Three spins coupled to three boson modes

X and Z are Pauli matrices, a string is a product of them, and a₁, a₂ and a₃ annihilate bosons. Enclose the lowest eigenvalue E₀ of
  (a) H = Z₁Z₂ − Z₂Z₃ − X₁ − X₂ − 3X₃ + 2a₁†a₁ + (a₁ + a₁†)(2Z₁ + Z₂) + 2a₂†a₂ + (a₂ + a₂†)(−Z₁ + Z₂ + Z₃) + 2a₃†a₃ + (a₃ + a₃†)(Z₂ + Z₃)
  (b) H = −2Z₁Z₂ − 2Z₂Z₃ − X₁ − 2X₂ − 2X₃ + 2a₁†a₁ + (a₁ + a₁†)(Z₁ + Z₂) + 4a₂†a₂ + (a₂ + a₂†)(Z₁ + 2Z₂ − Z₃) + a₃†a₃ + (a₃ + a₃†)(−Z₂ + Z₃)
  (c) H = −2Z₁Z₂ − 2Z₂Z₃ − X₁ − X₂ − 2X₃ + 4a₁†a₁ + (a₁ + a₁†)(Z₁ + 2Z₂) + a₂†a₂ + (a₂ + a₂†)(−Z₁ + 2Z₂ + Z₃) + a₃†a₃ + (a₃ + a₃†)(2Z₂ + Z₃)
  (d) H = −2Z₁Z₂ − 2Z₂Z₃ − 2X₁ − 4X₂ − X₃ + 4a₁†a₁ + (a₁ + a₁†)(Z₁ + Z₂) + a₂†a₂ + (a₂ + a₂†)(Z₁ + Z₂ − Z₃) + a₃†a₃ + (a₃ + a₃†)(2Z₂ − Z₃)

Bounds are rounded outwards (lower ones down, upper ones up). Percentages come from the rounded numbers as printed.

(a) A mode of frequency ω that couples to a spin operator Q has ωa†a + (a + a†)Q = ω(a + Q/ω)†(a + Q/ω) − Q²/ω. The first term is nonnegative, and is dropped. Here Q²/ω is
  (2Z₁ + Z₂)²/2 = 5/2 + 2Z₁Z₂, for a₁
  (−Z₁ + Z₂ + Z₃)²/2 = 3/2 − Z₁Z₂ − Z₁Z₃ + Z₂Z₃, for a₂
  (Z₂ + Z₃)²/2 = 1 + Z₂Z₃, for a₃
so H ≥ −5 + K, with K = −3Z₂Z₃ − X₁ − X₂ − 3X₃ + Z₁Z₃. On any set of mutually anticommuting strings P, Σ⟨P⟩² ≤ 1, because the operator Σ⟨P⟩P has the mean Σ⟨P⟩² and squares to that same number. These inequalities can be added with weights. The weighted sets
  3 × {X₁, Z₁Z₃}
  1 × {X₃, Z₁Z₃}
  3 × {Z₂Z₃, X₂}
  8 × {Z₂Z₃, X₃}
add up to 11⟨Z₂Z₃⟩² + 3⟨X₁⟩² + 3⟨X₂⟩² + 9⟨X₃⟩² + 4⟨Z₁Z₃⟩² ≤ 15. By Cauchy–Schwarz, with each squared coupling divided by its coefficient in that sum,
  ⟨K⟩² ≤ 15·(9/11 + 1/3 + 1/3 + 9/9 + 1/4) = 1805/44,
so E₀ ≥ −5 − 19√55/22 ≥ −11.4049.

For an upper bound, give the spins (⟨Z⟩, ⟨X⟩) = (0.96, 0.28), (−0.96, 0.28), (−0.8, 0.6), so that ⟨Q⟩ is 0.96 for a₁, −2.72 for a₂ and −1.76 for a₃. A coherent state with a = −⟨Q⟩/ω adds −⟨Q⟩²/ω, and ⟨H⟩ = 0.96·(−0.96) − (−0.96)·(−0.8) − 0.28 − 0.28 − 3·0.6 − 0.5·0.9216 − 0.5·7.3984 − 0.5·3.0976 = −9.7584.

Hence −11.4049 ≤ E₀ ≤ −9.7584, a gap of 17% of the trial energy's depth below the mean over all spin states with no bosons (at 0).

(b) Here Q²/ω is
  (Z₁ + Z₂)²/2 = 1 + Z₁Z₂, for a₁
  (Z₁ + 2Z₂ − Z₃)²/4 = 3/2 + Z₁Z₂ − (1/2)Z₁Z₃ − Z₂Z₃, for a₂
  (−Z₂ + Z₃)²/1 = 2 − 2Z₂Z₃, for a₃
so H ≥ −9/2 + K, with K = −4Z₁Z₂ + Z₂Z₃ − X₁ − 2X₂ − 2X₃ + (1/2)Z₁Z₃. The weighted sets
  2 × {Z₁Z₂, X₁}
  4 × {Z₁Z₂, X₂}
  1 × {X₃, Z₁Z₃}
  2 × {Z₂Z₃, X₃}
add up to 6⟨Z₁Z₂⟩² + 2⟨Z₂Z₃⟩² + 2⟨X₁⟩² + 4⟨X₂⟩² + 3⟨X₃⟩² + ⟨Z₁Z₃⟩² ≤ 9. By Cauchy–Schwarz,
  ⟨K⟩² ≤ 9·(16/6 + 1/2 + 1/2 + 4/4 + 4/3 + (1/4)/1) = 225/4,
so E₀ ≥ −12.

For an upper bound, give the spins (⟨Z⟩, ⟨X⟩) = (0.96, 0.28), (0.96, 0.28), (−0.8, 0.6), so that ⟨Q⟩ is 1.92 for a₁, 3.68 for a₂ and −1.76 for a₃. Then ⟨H⟩ = −2·0.96·0.96 − 2·0.96·(−0.8) − 0.28 − 2·0.28 − 2·0.6 − 0.5·3.6864 − 0.25·13.5424 − 3.0976 = −10.6736.

Hence −12 ≤ E₀ ≤ −10.6736, a gap of 12% of the trial energy's depth below the mean over all spin states with no bosons (at 0).

(c) Here Q²/ω is
  (Z₁ + 2Z₂)²/4 = 5/4 + Z₁Z₂, for a₁
  (−Z₁ + 2Z₂ + Z₃)²/1 = 6 − 4Z₁Z₂ − 2Z₁Z₃ + 4Z₂Z₃, for a₂
  (2Z₂ + Z₃)²/1 = 5 + 4Z₂Z₃, for a₃
so H ≥ −49/4 + K, with K = Z₁Z₂ − 10Z₂Z₃ − X₁ − X₂ − 2X₃ + 2Z₁Z₃. The weighted sets
  1 × {Z₁Z₂, X₁}
  2 × {X₁, Z₁Z₃}
  3 × {Z₂Z₃, X₂}
  6 × {Z₂Z₃, X₃}
add up to ⟨Z₁Z₂⟩² + 9⟨Z₂Z₃⟩² + 3⟨X₁⟩² + 3⟨X₂⟩² + 6⟨X₃⟩² + 2⟨Z₁Z₃⟩² ≤ 12. By Cauchy–Schwarz,
  ⟨K⟩² ≤ 12·(1 + 100/9 + 1/3 + 1/3 + 4/6 + 4/2) = 556/3,
so E₀ ≥ −25.8638.

For an upper bound, give the spins (⟨Z⟩, ⟨X⟩) = (−0.96, 0.28), (1, 0), (1, 0), so that ⟨Q⟩ is 1.04 for a₁, 3.96 for a₂ and 3 for a₃. Then ⟨H⟩ = −2·(−0.96) − 2 − 0.28 − 0.25·1.0816 − 15.6816 − 9 = −25.312.

Hence −25.8638 ≤ E₀ ≤ −25.312, a gap of 2.2% of the trial energy's depth below the mean over all spin states with no bosons (at 0).

(d) Here Q²/ω is
  (Z₁ + Z₂)²/4 = 1/2 + (1/2)Z₁Z₂, for a₁
  (Z₁ + Z₂ − Z₃)²/1 = 3 + 2Z₁Z₂ − 2Z₁Z₃ − 2Z₂Z₃, for a₂
  (2Z₂ − Z₃)²/1 = 5 − 4Z₂Z₃, for a₃
so H ≥ −17/2 + K, with K = −(9/2)Z₁Z₂ + 4Z₂Z₃ − 2X₁ − 4X₂ − X₃ + 2Z₁Z₃. The weighted sets
  5 × {Z₁Z₂, X₁}
  4 × {Z₁Z₂, X₂}
  1 × {X₁, Z₁Z₃}
  3 × {X₃, Z₁Z₃}
  8 × {Z₂Z₃, X₂}
add up to 9⟨Z₁Z₂⟩² + 8⟨Z₂Z₃⟩² + 6⟨X₁⟩² + 12⟨X₂⟩² + 3⟨X₃⟩² + 4⟨Z₁Z₃⟩² ≤ 21. By Cauchy–Schwarz,
  ⟨K⟩² ≤ 21·((81/4)/9 + 16/8 + 4/6 + 16/12 + 1/3 + 4/4) = 637/4,
so E₀ ≥ −17/2 − 7√13/2 ≥ −21.1195.

For an upper bound, give the spins (⟨Z⟩, ⟨X⟩) = (−0.96, 0.28), (−0.96, 0.28), (1, 0), so that ⟨Q⟩ is −1.92 for a₁, −2.92 for a₂ and −2.92 for a₃. Then ⟨H⟩ = −2·(−0.96)·(−0.96) − 2·(−0.96) − 2·0.28 − 4·0.28 − 0.25·3.6864 − 8.5264 − 8.5264 = −19.5776.

Hence −21.1195 ≤ E₀ ≤ −19.5776, a gap of 7.9% of the trial energy's depth below the mean over all spin states with no bosons (at 0).